Completing the square for a linear-plus-quartic potential in three dimensions

(a) A particle in three dimensions has H = −∇² + V with V = 9r⁴ + 2r (ħ²/2m = 1). E₀ is its lowest energy with angular momentum ℓ = 1. Bound E₀ from below by factorizing H, and from above by a trial state.
(b) As in (a), with V = 9r⁴ + 9r.

Bounds are rounded outwards (lower ones down, upper ones up). Gaps, and the percentages by which bounds miss, come from the rounded numbers as printed.

(a) Writing ψ = rYf(r), with Y a spherical harmonic, makes f a radial function in 5 dimensions, with ∇²f = f″ + 4f′/r and weight r⁴.

For real W(r), integrating ‖f′ + Wf‖² by parts gives H = A†A + U, with A = d/dr + W and U = V + div W − W², where div W = W′ + 4W/r (it is enough to treat f that vanish near r = 0). As A†A ≥ 0, E₀ ≥ inf U, and a number lies under U if the difference can be written with no negative term.

With W = ar, U = 9r⁴ − a²r² + 2r + 5a, and inf U is largest near a = 3.67. For W = 7r/2,
  div W = 35/2 and W² = 49r²/4
  U = 9r⁴ − 49r²/4 + 2r + 35/2
  U − 89/6 = 9r⁴ − 49r²/4 + 2r + 8/3 = (r − 3/4)²(9r² + 27r/2 + 7/80) + (57/20)(r − 23/24)² ≥ 0
so E₀ ≥ 89/6 > 14.83.

With W = br² + a, U = (9 − b²)r⁴ − 2abr² + (6b + 2)r − a² + 4a/r, and inf U is largest near a = 1.23 and b = 2.95. For W = 47r²/16 + 5/4,
  div W = 141r/8 + 5/r and W² = 2209r⁴/256 + 235r²/32 + 25/16
  U = 95r⁴/256 − 235r²/32 + 157r/8 − 25/16 + 5/r
  r(U − 63/4) = 95r⁵/256 − 235r³/32 + 157r²/8 − 277r/16 + 5 = (r − 2)²[(95/256)r(r − 2/3)² + (95/48)(r − 44/57)² + 23/65664] + (121/128)(r − 6/11)² ≥ 0
so E₀ ≥ 63/4 = 15.75.

Upper bound. The mean energy of any trial state is at least E₀. The state f = e^(−a²r²/2) has ⟨rⁿ⁺²⟩/⟨rⁿ⟩ = (n + 5)/(2a²) and ⟨r⟩ = 8/(3√π·a), and kinetic energy 5a²/2. So ⟨H⟩ = 5a²/2 + 315/(4a⁴) + 16/(3√π·a), which has a minimum near a = 2.02, and a = 2 gives E₀ ≤ 10 + 315/64 + 8/(3√π) = 955/64 + 8/(3√π) < 16.43.

So 15.75 ≤ E₀ ≤ 16.43, a gap of 4.2% of the height above the bottom of the well. Numerically (uncertified) E₀ ≈ 16.309. On the same scale the lower bounds 14.83 and 15.75 miss it by 9.1% and 3.4%, and the upper by 0.74%. In the numerical state, and for the last W, ⟨A†A⟩ makes up 6% of E₀ − 63/4 and ⟨U − 63/4⟩ the other 94%.

(b) With W = ar, U = 9r⁴ − a²r² + 9r + 5a, and inf U is largest near a = 4.12. For W = 17r/4,
  div W = 85/4 and W² = 289r²/16
  U = 9r⁴ − 289r²/16 + 9r + 85/4
  U − 41/2 = 9r⁴ − 289r²/16 + 9r + 3/4 = r(r − 5/6)²(9r + 15) + (11/16)(r − 34/33)² + 2/99 ≥ 0
so E₀ ≥ 41/2 = 20.5.

Upper bound. The state f = e^(−a²r²/2) has ⟨rⁿ⁺²⟩/⟨rⁿ⟩ = (n + 5)/(2a²) and ⟨r⟩ = 8/(3√π·a), and kinetic energy 5a²/2. So ⟨H⟩ = 5a²/2 + 315/(4a⁴) + 24/(√π·a), which has a minimum near a = 2.11, and a = 21/10 gives E₀ ≤ 441/40 + 12500/3087 + 80/(7√π) < 21.523.

So 20.500 ≤ E₀ ≤ 21.523, a gap of 4.8% of the height above the bottom of the well. Numerically (uncertified) E₀ ≈ 21.4682. On the same scale the lower bound misses it by 4.5%, and the upper by 0.26%. In the numerical state, ⟨A†A⟩ makes up 6% of E₀ − 41/2 and ⟨U − 41/2⟩ the other 94%.